Which occupied and virtual blocks of T1 and T2 matter: 5 electrons in 6 orbitals of the radical cation of trisilane with its Si2–Si3 bond stretched to 5.10 Å

H₈Si₃⁺, the radical cation of trisilane (SMILES [SiH3][SiH2][SiH3], with its heavy atoms numbered from the left), with its Si2–Si3 bond stretched from 2.45 to 5.10 Å. Bond lengths in Å: Si1–Si2 2.45; Si2–H8 1.47. We keep 5 electrons in 6 localized ROHF/6-31G orbitals of the doublet, and freeze the other 44. Filled in the mean field: 1 = σ(Si2–H8), 2 = σ(Si1–Si2). Half filled: 3 = sp(Si3). Empty: 4 = p(Si2), 5 = σ*(Si1–Si2), 6 = σ*(Si2–H8).

H = Σ h_pq E_pq + ½ Σ (pq|rs)(E_pq E_rs − δ_qr E_ps), where E_pq = a_p†a_q + b_p†b_q, and a and b annihilate up and down electrons. Our bounds are for this finite model, defined by these rounded integrals, with h_pq = h_qp, (pq|rs) = (qp|rs) = (rs|pq) and all others zero. Repulsion integrals under 8 were replaced by their mean field. All energies are in millihartree.
h11 = −1993, h22 = −1874, h33 = −915, h44 = −1541, h55 = −1187, h66 = −1374, h12 = −130, h15 = 3, h16 = −5, h23 = −2, h24 = 27, h25 = 158, h26 = −70, h34 = −159, h35 = 25, h36 = −22, h45 = 32, h46 = −26, h56 = 52
(11|11) = 554, (11|22) = 282, (11|33) = 115, (11|44) = 315, (11|55) = 225, (11|66) = 501, (22|22) = 452, (22|33) = 125, (22|44) = 322, (22|55) = 342, (22|66) = 295, (33|33) = 347, (33|44) = 149, (33|55) = 111, (33|66) = 119, (44|44) = 360, (44|55) = 244, (44|66) = 315, (55|55) = 336, (55|66) = 230, (66|66) = 493
(12|12) = 14, (14|14) = 22, (15|15) = 11, (16|16) = 130, (24|24) = 40, (25|25) = 69, (26|26) = 22, (34|34) = 22, (45|45) = 12, (46|46) = 21, (56|56) = 10
(11|12) = 34, (11|15) = 20, (11|16) = −86, (11|24) = −12, (11|25) = −53, (11|26) = 35, (11|34) = 42, (11|36) = 10, (11|45) = 11, (11|56) = −19, (22|15) = −17, (22|16) = 49, (22|24) = −15, (22|25) = −41, (22|34) = 42, (22|35) = −12, (22|46) = −12, (33|16) = 9, (33|24) = 12, (33|25) = −11, (33|34) = −47, (33|35) = 13, (44|12) = 16, (44|16) = 44, (44|25) = −62, (44|26) = 10, (44|34) = 46, (55|15) = −18, (55|16) = 29, (55|24) = −9, (55|25) = 18, (55|34) = 29, (55|35) = −14, (66|12) = 23, (66|15) = 19, (66|16) = −89, (66|25) = −57, (66|26) = 23, (66|34) = 42, (66|36) = 9, (66|56) = −14
(12|25) = −11, (12|26) = 16, (12|56) = −8, (14|24) = 16, (14|46) = 19, (15|16) = −11, (15|25) = −8, (16|25) = −15, (16|56) = 12, (23|24) = 9, (24|25) = −8, (24|45) = −19, (24|46) = 14, (25|34) = −11, (26|56) = −12

We want the energy E of the lowest doublet to within 0.1, using only some blocks of the three-index conditions. A block takes each factor from one class of the mean field's orbitals: occupied (o), {1,2}; singly occupied (s), {3}; virtual (v), {4,5,6}. The variational 2-RDM (two-electron reduced density matrix) lower bound, or bootstrap, is a semidefinite program. Its unknowns are the one- and two-body moments (expectation values), and it minimizes ⟨H⟩ under conditions that the true state meets. The moments that it finds, the minimizer, need not be those of any state. They can be taken real, and averaged over spin rotations. For an open shell, averaging over rotations makes the program smaller but the bound weaker. We start with the sum rules ⟨N⟩ = 5, ⟨E_pq N⟩ = 5⟨E_pq⟩ and ⟨S²⟩ = ¾, and with ⟨O†O⟩ ≥ 0 for every O that removes two electrons (the P condition), adds two (Q) or moves one (G). At each step we try further conditions, shortlist them, and from that list keep the cheapest that meets the target, or else the cheapest that gains at least three quarters as much as the best. A new block can be a matrix of its own, or share one with other blocks, which adds the entries between them. If it joins the last matrix that we kept, we count only the rise in cost.

For orbital 1, say, α1 = a1†a1, β1 = b1†b1, α1′ = 1 − α1, n1 = E11, m1 = 2 − n1, q1 = n1 − 1, S1 is its spin, and z1, s1 and d1 project on zero, single and double occupation. A configuration lists the number of electrons in each orbital. The upper bound comes from a trial state, here the lowest doublet eigenvector, at −6087.372. Its main configurations, with their weights rounded down, are 221000 97.5%, 021002 1.1%, 201020 0.50%, 201200 0.28%, 201110 0.08%, 210110 0.07%. Numbers are computed in floating point unless they are called proved. Proved bounds are rounded outwards. Unproved energies and gains can be off by 1 in their last digit, as we round them so that they add up. Working uses the printed numbers, an expectation value given without working uses the unrounded moments, and a 0 may be a small number rounded.

Step 1. P, Q and G give −6090.883, which leaves a gap of 3.511. We show a few of the moments, rounded, in units of 10⁻⁴. We mostly pick ones that differ a lot from the trial state's, or that a test below depends on.
moment | meaning | trial state | minimizer
q3 | excess electrons in sp(Si3) | −11 | −147
s3 | sp(Si3) singly occupied | 9984 | 9845
z2 | σ(Si1–Si2) empty | 92 | 123
m1n4 | holes in σ(Si2–H8) times electrons in p(Si2) | 33 | 210
m1n6 | holes in σ(Si2–H8) times electrons in σ*(Si2–H8) | 467 | 528
E61² | a pair from σ(Si2–H8) to σ*(Si2–H8) | −2106 | −2204
E41E42 | electrons from σ(Si2–H8) to p(Si2) and from σ(Si1–Si2) to p(Si2) | −335 | −789
Against the trial state, the minimizer changes the terms of H that move no electrons by +5.30. Among the others, it saves most on moving two electrons from σ(Si2–H8) and σ(Si1–Si2) to p(Si2) (−1.45), then a pair from σ(Si2–H8) to σ*(Si2–H8) (−1.27), then a pair from σ(Si1–Si2) to σ*(Si1–Si2) (−1.26).

To find the numbered tests, we scan thousands of simple three-index inequalities at the minimizer, and pick a few that it breaks, favouring short ones with a large estimated gain.

Erdahl's T1 condition is ⟨O†O + OO†⟩ ≥ 0 for any sum O of products of three annihilators. The three-body terms cancel.
(1) This tests the amplitude for moving an electron from σ(Si2–H8) to σ(Si1–Si2) with the T1 operators u = a1a4b6 and v = a2a4b6, writing (u,v) for ⟨u†v + vu†⟩.
(u,u) = ⟨α1α4β6 + α1′α4′β6′⟩ = ⟨α1′ − α1′α4 − α1′β6 + α4β6⟩ = 146 − 52 − 131 + 39 = 2
(v,v) = ⟨α2α4β6 + α2′α4′β6′⟩ = ⟨α2′ − α2′α4 − α2′β6 + α4β6⟩ = 130 − 86 − 46 + 39 = 37
(u,v) = ⟨−a2†a1 + a2†a1α4 + a2†a1β6⟩ = −14 + (−23) + 2 = −35
For O = 2u + v, (O,O) = 4(2) + 37 + 4(−35) = −95, which is impossible. The trial state gives 42.

T2 is like T1, but for products of a creator followed by two annihilators.
(2) This tests the amplitude for moving two electrons from σ(Si2–H8) and σ(Si1–Si2) to p(Si2) with the T2 operators u = b2†a2a4, v = b1†a1a4 and w = b4†a1a2.
(u,u) = ⟨α2β2′α4 + α2′β2α4′⟩ = ⟨α2′ − α2′β2′ − α2′α4 + β2′α4⟩ = 130 − 123 − 86 + 85 = 6
(v,v) = ⟨α1β1′α4 + α1′β1α4′⟩ = ⟨α1′ − α1′β1′ − α1′α4 + β1′α4⟩ = 146 − 139 − 52 + 53 = 8
(w,w) = ⟨α1α2β4′ + α1′α2′β4⟩ = ⟨1 − α1′ − α2′ − β4 + α1′α2′ + α1′β4 + α2′β4⟩ = 10000 − 146 − 130 − 115 + 56 + 53 + 85 = 9803
(u,v) = ⟨−a1†b2†b1a2⟩ = 0
(u,w) = ⟨a4†b4†b2a1⟩ = −395
(v,w) = ⟨−a4†b4†b1a2⟩ = 395
For O = 13u − 12v + w, (O,O) = 169(6) + 144(8) + 9803 − 312(0) + 26(−395) − 24(395) = −7781, which is impossible. The trial state gives 6454.

A condition's cost is its number of Lagrange multipliers: one for an equation or inequality, and r(r + 1)/2 for each spin block with r rows, which makes 2034 for P, Q and G. Its least eigenvalue is that of its matrix at the current minimizer, in the moments' units, with a row for each distinct product of operators. Its gain is the rise in the bound when we add it and solve again.
condition | cost | least eigenvalue | gain
T1 on ooo | 3 | 9818 | 0.000
T1 on oos | 11 | 4862 | 0.000
T1 on oov | 84 | −18 | 0.244
T1 on oss | 3 | 25 | 0.000
T1 on osv | 99 | −45 | 0.031
T1 on ovv | 192 | −31 | 0.633
T1 on ssv | 6 | 51 | 0.000
T1 on svv | 51 | 4867 | 0.000
T1 on vvv | 37 | 9733 | 0.000
T2 on o†oo | 39 | −4.7 | 0.034
T2 on o†os | 46 | −55 | 0.035
T2 on o†ov | 378 | −37 | 0.718
T2 on o†ss | 3 | 45 | 0.000
T2 on o†sv | 99 | 4848 | 0.000
T2 on o†vv | 192 | 9736 | 0.000
T2 on s†oo | 11 | 4882 | 0.000
T2 on s†os | 13 | 4856 | 0.000
T2 on s†ov | 99 | −39 | 0.045
T2 on s†ss | 1 | 4926 | 0.000
T2 on s†sv | 27 | 4888 | 0.000
T2 on s†vv | 51 | 4853 | 0.000
T2 on v†oo | 84 | 9748 | 0.000
T2 on v†os | 99 | 4822 | 0.000
T2 on v†ov | 837 | −29 | 0.328
T2 on v†ss | 6 | 42 | 0.000
T2 on v†sv | 216 | −26 | 0.008
T2 on v†vv | 423 | −20 | 0.079
We keep T1 on ovv, and the gap falls to 2.878.

Step 2.
moment | meaning | trial state | minimizer
m1n4 | holes in σ(Si2–H8) times electrons in p(Si2) | 33 | 274
m2n4 | holes in σ(Si1–Si2) times electrons in p(Si2) | 159 | 347
n4n5 | electrons in p(Si2) times electrons in σ*(Si1–Si2) | 17 | 183
n4n6 | electrons in p(Si2) times electrons in σ*(Si2–H8) | 4 | 221
E41E42 | electrons from σ(Si2–H8) to p(Si2) and from σ(Si1–Si2) to p(Si2) | −335 | −788

(3) This tests the amplitude for moving a pair from σ(Si1–Si2) to σ*(Si1–Si2) with the T2 operators u = b5†a2a4, v = b4†a1a5 and w = b2†a4a5.
(u,u) = ⟨α2α4β5′ + α2′α4′β5⟩ = ⟨α4 − α2′α4 + α2′β5 − α4β5⟩ = 102 − 87 + 85 − 48 = 52
(v,v) = ⟨α1β4′α5 + α1′β4α5′⟩ = ⟨α5 + α1′β4 − α1′α5 − β4α5⟩ = 94 + 68 − 29 − 48 = 85
(w,w) = ⟨β2′α4α5 + β2α4′α5′⟩ = ⟨1 − β2′ − α4 − α5 + β2′α4 + β2′α5 + α4α5⟩ = 10000 − 135 − 102 − 94 + 87 + 85 + 43 = 9884
(u,v) = 0
(u,w) = ⟨a5†b5†b2a2⟩ = −788
(v,w) = ⟨−a4†b4†b2a1⟩ = 394
For O = 11u − 4v + w, (O,O) = 121(52) + 16(85) + 9884 − 88(0) + 22(−788) − 8(394) = −2952, which is impossible. The trial state gives 1539.

(4) This tests the amplitude for moving a pair from σ(Si1–Si2) to σ*(Si1–Si2) with the T1 operators u = a2b2a4, v = a1b1a4 and w = a4a5b5.
(u,u) = ⟨α2β2α4 + α2′β2′α4′⟩ = ⟨α4 + α2′β2′ − α2′α4 − β2′α4⟩ = 102 + 118 − 87 − 87 = 46
(v,v) = ⟨α1β1α4 + α1′β1′α4′⟩ = ⟨α4 + α1′β1′ − α1′α4 − β1′α4⟩ = 102 + 135 − 69 − 68 = 100
(w,w) = ⟨α4α5β5 + α4′α5′β5′⟩ = ⟨1 − α4 − α5 − β5 + α4α5 + α4β5 + α5β5⟩ = 10000 − 102 − 94 − 94 + 43 + 48 + 77 = 9878
(u,v) = ⟨a2†b2†b1a1⟩ = 50
(u,w) = ⟨a5†b5†b2a2⟩ = −788
(v,w) = ⟨a5†b5†b1a1⟩ = −154
For O = 13u − 4v + w, (O,O) = 169(46) + 16(100) + 9878 − 104(50) + 26(−788) − 8(−154) = −5204, which is impossible. The trial state gives 2336.

From here on we list a block on its own only if its least eigenvalue is negative, and among the six lowest for single blocks. We try only a few shared matrices: up to five that add a block to the last matrix that we kept and, from step 3, up to two that pair new blocks of the other type, T1 or T2. Where there are more to choose from, we compare their least eigenvalues, and favour low ones. We solve with 31 conditions, and list 11.
condition | cost | least eigenvalue | gain
T1 on osv | 99 | −25 | 0.031
T2 on o†os | 46 | −26 | 0.009
T2 on o†ov | 378 | −20 | 0.224
T2 on s†ov | 99 | −31 | 0.047
T2 on v†ov | 837 | −16 | 0.184
T2 on v†sv | 216 | −33 | 0.021
T1 on ovv and ooo in one matrix | 39 | −25 | 0.355
T1 on ovv and oos in one matrix | 89 | −4.3 | 0.045
T1 on ovv and oov in one matrix | 318 | −22 | 0.675
T1 on ovv and osv in one matrix | 351 | −47 | 0.218
T1 on ovv and vvv in one matrix | 187 | −2.4 | 0.033
We keep T1 on ovv and oov in one matrix, and the gap falls to 2.203.

Step 3.
moment | meaning | trial state | minimizer
m1n4 | holes in σ(Si2–H8) times electrons in p(Si2) | 33 | 244
m2n4 | holes in σ(Si1–Si2) times electrons in p(Si2) | 159 | 314
n4n5 | electrons in p(Si2) times electrons in σ*(Si1–Si2) | 17 | 166
n4n6 | electrons in p(Si2) times electrons in σ*(Si2–H8) | 4 | 188
E41E42 | electrons from σ(Si2–H8) to p(Si2) and from σ(Si1–Si2) to p(Si2) | −335 | −762

(5) This tests the amplitude for moving a pair from σ(Si1–Si2) to σ*(Si1–Si2) with the T2 operators u = b5†a2a4, v = b4†a2a5 and w = b2†a4a5.
(u,u) = ⟨α2α4β5′ + α2′α4′β5⟩ = ⟨α4 − α2′α4 + α2′β5 − α4β5⟩ = 94 − 79 + 79 − 44 = 50
(v,v) = ⟨α2β4′α5 + α2′β4α5′⟩ = ⟨α5 + α2′β4 − α2′α5 − β4α5⟩ = 88 + 78 − 84 − 44 = 38
(w,w) = ⟨β2′α4α5 + β2α4′α5′⟩ = ⟨1 − β2′ − α4 − α5 + β2′α4 + β2′α5 + α4α5⟩ = 10000 − 126 − 94 − 88 + 78 + 79 + 39 = 9888
(u,v) = ⟨−a5†b5†b4a4⟩ = −29
(u,w) = ⟨a5†b5†b2a2⟩ = −781
(v,w) = ⟨−a4†b4†b2a2⟩ = 571
For O = 9u − 5v + w, (O,O) = 81(50) + 25(38) + 9888 − 90(−29) + 18(−781) − 10(571) = −2270, which is impossible. The trial state gives 948.

(6) This tests the amplitude for moving a pair from σ(Si1–Si2) to σ*(Si1–Si2) with the T1 operators u = a2b2a4, v = a1b2a4 and w = a4a5b5.
(u,u) = ⟨α2β2α4 + α2′β2′α4′⟩ = ⟨α4 + α2′β2′ − α2′α4 − β2′α4⟩ = 94 + 112 − 79 − 78 = 49
(v,v) = ⟨α1β2α4 + α1′β2′α4′⟩ = ⟨α4 + α1′β2′ − α1′α4 − β2′α4⟩ = 94 + 54 − 62 − 78 = 8
(w,w) = ⟨α4α5β5 + α4′α5′β5′⟩ = ⟨1 − α4 − α5 − β5 + α4α5 + α4β5 + α5β5⟩ = 10000 − 94 − 88 − 88 + 39 + 44 + 73 = 9886
(u,v) = ⟨−a2†a1β2′ + a2†a1α4⟩ = −(−1) + (−3) = −2
(u,w) = ⟨a5†b5†b2a2⟩ = −781
(v,w) = ⟨a5†b5†b2a1⟩ = 214
For O = 11u − 7v + w, (O,O) = 121(49) + 49(8) + 9886 − 154(−2) + 22(−781) − 14(214) = −3663, which is impossible. The trial state gives 2810.

We solve with 32 conditions, and list 13.
condition | cost | least eigenvalue | gain
T1 on osv | 99 | −33 | 0.038
T2 on o†os | 46 | −37 | 0.017
T2 on o†ov | 378 | −10 | 0.063
T2 on s†ov | 99 | −41 | 0.055
T2 on v†ov | 837 | −3.2 | 0.023
T2 on v†sv | 216 | −41 | 0.022
T1 on ovv, oov and ooo in one matrix | 63 | −26 | 0.314
T1 on ovv, oov and osv in one matrix | 513 | −54 | 0.273
T1 on ovv, oov and ssv in one matrix | 96 | −4.1 | 0.010
T1 on ovv, oov and svv in one matrix | 348 | −4.5 | 0.079
T1 on ovv, oov and vvv in one matrix | 286 | −40 | 0.683
T2 on o†os and o†ov in one matrix | 664 | −54 | 0.171
T2 on s†ov and v†ov in one matrix | 1476 | −47 | 0.204
The last addition has cut the gain of T2 on v†ov from 0.184 to 0.023. We keep T1 on ovv, oov and vvv in one matrix, and the gap falls to 1.520.

Step 4.
moment | meaning | trial state | minimizer
d6 | σ*(Si2–H8) doubly occupied | 115 | 121
S3·S4 | spin correlation of sp(Si3) and p(Si2) | 0 | −70
S3·S6 | spin correlation of sp(Si3) and σ*(Si2–H8) | 0 | 46
E43 | an electron from sp(Si3) to p(Si2) | 216 | 521
E52² | a pair from σ(Si1–Si2) to σ*(Si1–Si2) | −1418 | −1503
Against the trial state, the minimizer changes the terms of H that move no electrons by +4.05. Among the others, it saves most on moving an electron from sp(Si3) to p(Si2) (−0.91), then a pair from σ(Si1–Si2) to σ*(Si1–Si2) (−0.58), then two electrons from σ(Si2–H8) and σ(Si1–Si2) to p(Si2) (−0.56).

(7) This tests a diagonal element of T2 on sp(Si3) and σ*(Si2–H8), with u = b6†b3a6.
(u,u) = ⟨β3α6β6′ + β3′α6′β6⟩ = ⟨β6 + β3α6 − β3β6 − α6β6⟩ = 126 + 42 − 73 − 121 = −26, which is impossible. The trial state gives 4.9.

We solve with 31 conditions, and list 13.
condition | cost | least eigenvalue | gain
T1 on osv | 99 | −51 | 0.065
T2 on o†oo | 39 | −7.3 | 0.055
T2 on o†os | 46 | −48 | 0.039
T2 on o†ov | 378 | −12 | 0.159
T2 on s†ov | 99 | −49 | 0.061
T2 on v†sv | 216 | −60 | 0.050
T1 on ovv, oov, vvv and ooo in one matrix | 79 | −6.6 | 0.087
T1 on ovv, oov, vvv and oos in one matrix | 173 | −5.6 | 0.061
T1 on ovv, oov, vvv and osv in one matrix | 615 | −59 | 0.332
T1 on ovv, oov, vvv and ssv in one matrix | 120 | −5.7 | 0.024
T1 on ovv, oov, vvv and svv in one matrix | 423 | −9.9 | 0.220
T2 on v†sv and v†vv in one matrix | 1206 | −62 | 0.081
T2 on v†ov and v†sv in one matrix | 1863 | −61 | 0.086
The last addition has raised the gain of T1 on osv from 0.038 to 0.065. We keep T1 on ovv, oov, vvv and osv in one matrix, and the gap falls to 1.188.

Step 5.
moment | meaning | trial state | minimizer
n4 | electrons in p(Si2) | 102 | 164
z2 | σ(Si1–Si2) empty | 92 | 104
m1n4 | holes in σ(Si2–H8) times electrons in p(Si2) | 33 | 130
E21 | an electron from σ(Si2–H8) to σ(Si1–Si2) | 19 | 44
E41E42 | electrons from σ(Si2–H8) to p(Si2) and from σ(Si1–Si2) to p(Si2) | −335 | −503

(8) This tests the amplitude for moving an electron from σ(Si2–H8) to σ(Si1–Si2) with the T2 operators u = b1†a1a2, v = b2†a1a2 and w = b5†a1a5.
(u,u) = ⟨α1β1′α2 + α1′β1α2′⟩ = ⟨β1′ − α1′β1′ + α1′α2′ − β1′α2′⟩ = 146 − 130 + 22 − 31 = 7
(v,v) = ⟨α1α2β2′ + α1′α2′β2⟩ = ⟨β2′ + α1′α2′ − α1′β2′ − α2′β2′⟩ = 119 + 22 − 31 − 104 = 6
(w,w) = ⟨α1α5β5′ + α1′α5′β5⟩ = ⟨α5 − α1′α5 + α1′β5 − α5β5⟩ = 81 − 14 + 17 − 64 = 20
(u,v) = ⟨−b2†b1 + b2†b1α1′ + b2†b1α2′⟩ = −22 + 4 + 4 = −14
(u,w) = ⟨−a2†b5†b1a5⟩ = −2
(v,w) = ⟨−a2†b5†b2a5⟩ = −7
For O = 2u + 2v + w, (O,O) = 4(7) + 4(6) + 20 + 8(−14) + 4(−2) + 4(−7) = −76, which is impossible. The trial state gives 19.1.

We solve with 30 conditions, and list 11.
condition | cost | least eigenvalue | gain
T2 on o†oo | 39 | −7.1 | 0.045
T2 on o†ov | 378 | −9.7 | 0.108
T2 on v†ov | 837 | −2.4 | 0.010
T2 on v†sv | 216 | −8.8 | 0.002
T1 on ovv, oov, vvv, osv and ooo in one matrix | 103 | −8.6 | 0.127
T1 on ovv, oov, vvv, osv and oos in one matrix | 227 | −9.2 | 0.070
T1 on ovv, oov, vvv, osv and oss in one matrix | 103 | −1.6 | 0.018
T1 on ovv, oov, vvv, osv and ssv in one matrix | 156 | −13 | 0.045
T1 on ovv, oov, vvv, osv and svv in one matrix | 549 | −8.6 | 0.180
T2 on o†vv and v†ov in one matrix | 1785 | −15 | 0.203
T2 on o†ov and v†vv in one matrix | 1557 | −11 | 0.133
We keep T1 on ovv, oov, vvv, osv and svv in one matrix, and the gap falls to 1.008.

Step 6.
moment | meaning | trial state | minimizer
n4 | electrons in p(Si2) | 102 | 156
z2 | σ(Si1–Si2) empty | 92 | 102
m1n4 | holes in σ(Si2–H8) times electrons in p(Si2) | 33 | 121
E21 | an electron from σ(Si2–H8) to σ(Si1–Si2) | 19 | 44
E41E42 | electrons from σ(Si2–H8) to p(Si2) and from σ(Si1–Si2) to p(Si2) | −335 | −484

(9) This tests the amplitude for moving an electron from σ(Si2–H8) to σ(Si1–Si2) with the T2 operators u = b1†a1a2, v = b2†a1a2 and w = b6†a1a5.
(u,u) = ⟨α1β1′α2 + α1′β1α2′⟩ = ⟨β1′ − α1′β1′ + α1′α2′ − β1′α2′⟩ = 146 − 131 + 21 − 29 = 7
(v,v) = ⟨α1α2β2′ + α1′α2′β2⟩ = ⟨β2′ + α1′α2′ − α1′β2′ − α2′β2′⟩ = 116 + 21 − 29 − 102 = 6
(w,w) = ⟨α1α5β6′ + α1′α5′β6⟩ = ⟨α5 − α1′α5 + α1′β6 − α5β6⟩ = 79 − 13 + 121 − 4 = 183
(u,v) = ⟨−b2†b1 + b2†b1α1′ + b2†b1α2′⟩ = −22 + 4 + 4 = −14
(u,w) = ⟨−a2†b6†b1a5⟩ = 21
(v,w) = ⟨−a2†b6†b2a5⟩ = 1
For O = 6u + 6v − w, (O,O) = 36(7) + 36(6) + 183 + 72(−14) − 12(21) − 12(1) = −621, which is impossible. The trial state gives 254.

We solve with 28 conditions, and list 11.
condition | cost | least eigenvalue | gain
T2 on o†oo | 39 | −7.6 | 0.057
T2 on o†os | 46 | −1.1 | 0.000
T2 on o†ov | 378 | −9.7 | 0.142
T2 on v†ov | 837 | −2.6 | 0.009
T2 on v†sv | 216 | −5.0 | 0.000
T1 on ovv, oov, vvv, osv, svv and ooo in one matrix | 121 | −6.1 | 0.095
T1 on ovv, oov, vvv, osv, svv and oos in one matrix | 266 | −12 | 0.077
T1 on ovv, oov, vvv, osv, svv and oss in one matrix | 121 | −2.8 | 0.018
T1 on ovv, oov, vvv, osv, svv and ssv in one matrix | 183 | −14 | 0.035
T2 on o†vv and v†ov in one matrix | 1785 | −13 | 0.160
T2 on o†oo and v†ov in one matrix | 1200 | −11 | 0.194
The last addition has raised the gain of T2 on o†ov from 0.108 to 0.142. We keep T2 on o†oo and v†ov in one matrix, and the gap falls to 0.814.

Step 7. The unit is now 10⁻⁵.
moment | meaning | trial state | minimizer
q3 | excess electrons in sp(Si3) | −107 | −249
m1m2 | holes in σ(Si2–H8) times holes in σ(Si1–Si2) | 215 | 1058
m2n6 | holes in σ(Si1–Si2) times electrons in σ*(Si2–H8) | 175 | 787
q3n6 | excess electrons in sp(Si3) times electrons in σ*(Si2–H8) | −7 | 183
E41E42 | electrons from σ(Si2–H8) to p(Si2) and from σ(Si1–Si2) to p(Si2) | −3353 | −4332
Against the trial state, the minimizer changes the terms of H that move no electrons by +2.13. Among the others, it saves most on moving two electrons from σ(Si2–H8) and σ(Si1–Si2) to p(Si2) (−0.31), then a pair from σ(Si2–H8) to σ*(Si2–H8) (−0.27), then two electrons from σ(Si1–Si2) and sp(Si3) to p(Si2) and σ*(Si1–Si2) (−0.26).

(10) This tests the amplitude for moving an electron from σ*(Si1–Si2) to σ*(Si2–H8) with the T2 operators u = b6†a3b3 and v = b5†a3b3.
(u,u) = ⟨α3β3β6′ + α3′β3′β6⟩ = ⟨β6 + α3β3 − α3β6 − β3β6⟩ = 1237 + 56 − 650 − 678 = −35, which is already impossible
(v,v) = ⟨α3β3β5′ + α3′β3′β5⟩ = ⟨β5 + α3β3 − α3β5 − β3β5⟩ = 773 + 56 − 346 − 324 = 159
(u,v) = ⟨b6†b5 − b6†b5α3 − b6†b5β3⟩ = −169 − (−87) − (−40) = −42
For O = 4u + v, (O,O) = 16(−35) + 159 + 8(−42) = −737, which is impossible. The trial state gives 534.

We solve with 27 conditions, and list 11.
condition | cost | least eigenvalue | gain
T1 on oss | 3 | −7.7 | 0.000
T2 on o†ov | 378 | −2.6 | 0.000
T2 on v†ss | 6 | −48 | 0.002
T2 on v†sv | 216 | −20 | 0.000
T2 on o†oo, v†ov and o†ov in one matrix | 1674 | −48 | 0.084
T2 on o†oo, v†ov and o†vv in one matrix | 1104 | −122 | 0.102
T2 on o†oo, v†ov and s†ov in one matrix | 747 | −39 | 0.014
T2 on o†oo, v†ov and v†ss in one matrix | 138 | −60 | 0.006
T2 on o†oo, v†ov and v†sv in one matrix | 1188 | −56 | 0.008
T1 on oss and ssv in one matrix | 15 | −33 | 0.001
T1 on oos and oss in one matrix | 22 | −14 | 0.000
We keep T2 on o†oo, v†ov and o†vv in one matrix, and the gap falls to 0.712.

We stop here, at our limit of seven steps.

T2′ extends T2 by letting each of its two squares add its own single annihilators, on any of the same orbitals, to O.
These seven additions cost 4264, and fall short of the target. Leaving out each matrix in turn would lose 0.872 and 0.296. For comparison, P, Q and G would leave 0.815 with all of T1 at a cost of 2695, or 0.040 with all of T2′ at a cost of 30201.

For the member of the multiplet with Sz = S, which S₊ annihilates, instead of the average over rotations, P, Q and G alone would cost 5772 and leave an energy gap of 2.433.

For the conditions that we kept, the Lagrange multipliers write H as a constant plus terms with nonnegative expectation values (a sum-of-squares certificate, too long to print). Rounding them and the trial state, checking in exact arithmetic and rounding the result outwards proves −6088.085 ≤ E ≤ −6087.372.
Evaluating the certificate in the trial state shows where the remaining gap is, rounded so as to add up: 0.125 in P, 0.029 in Q, 0.230 in G, 0.237 in T1 on ovv, oov, vvv, osv and svv in one matrix and 0.091 in T2 on o†oo, v†ov and o†vv in one matrix.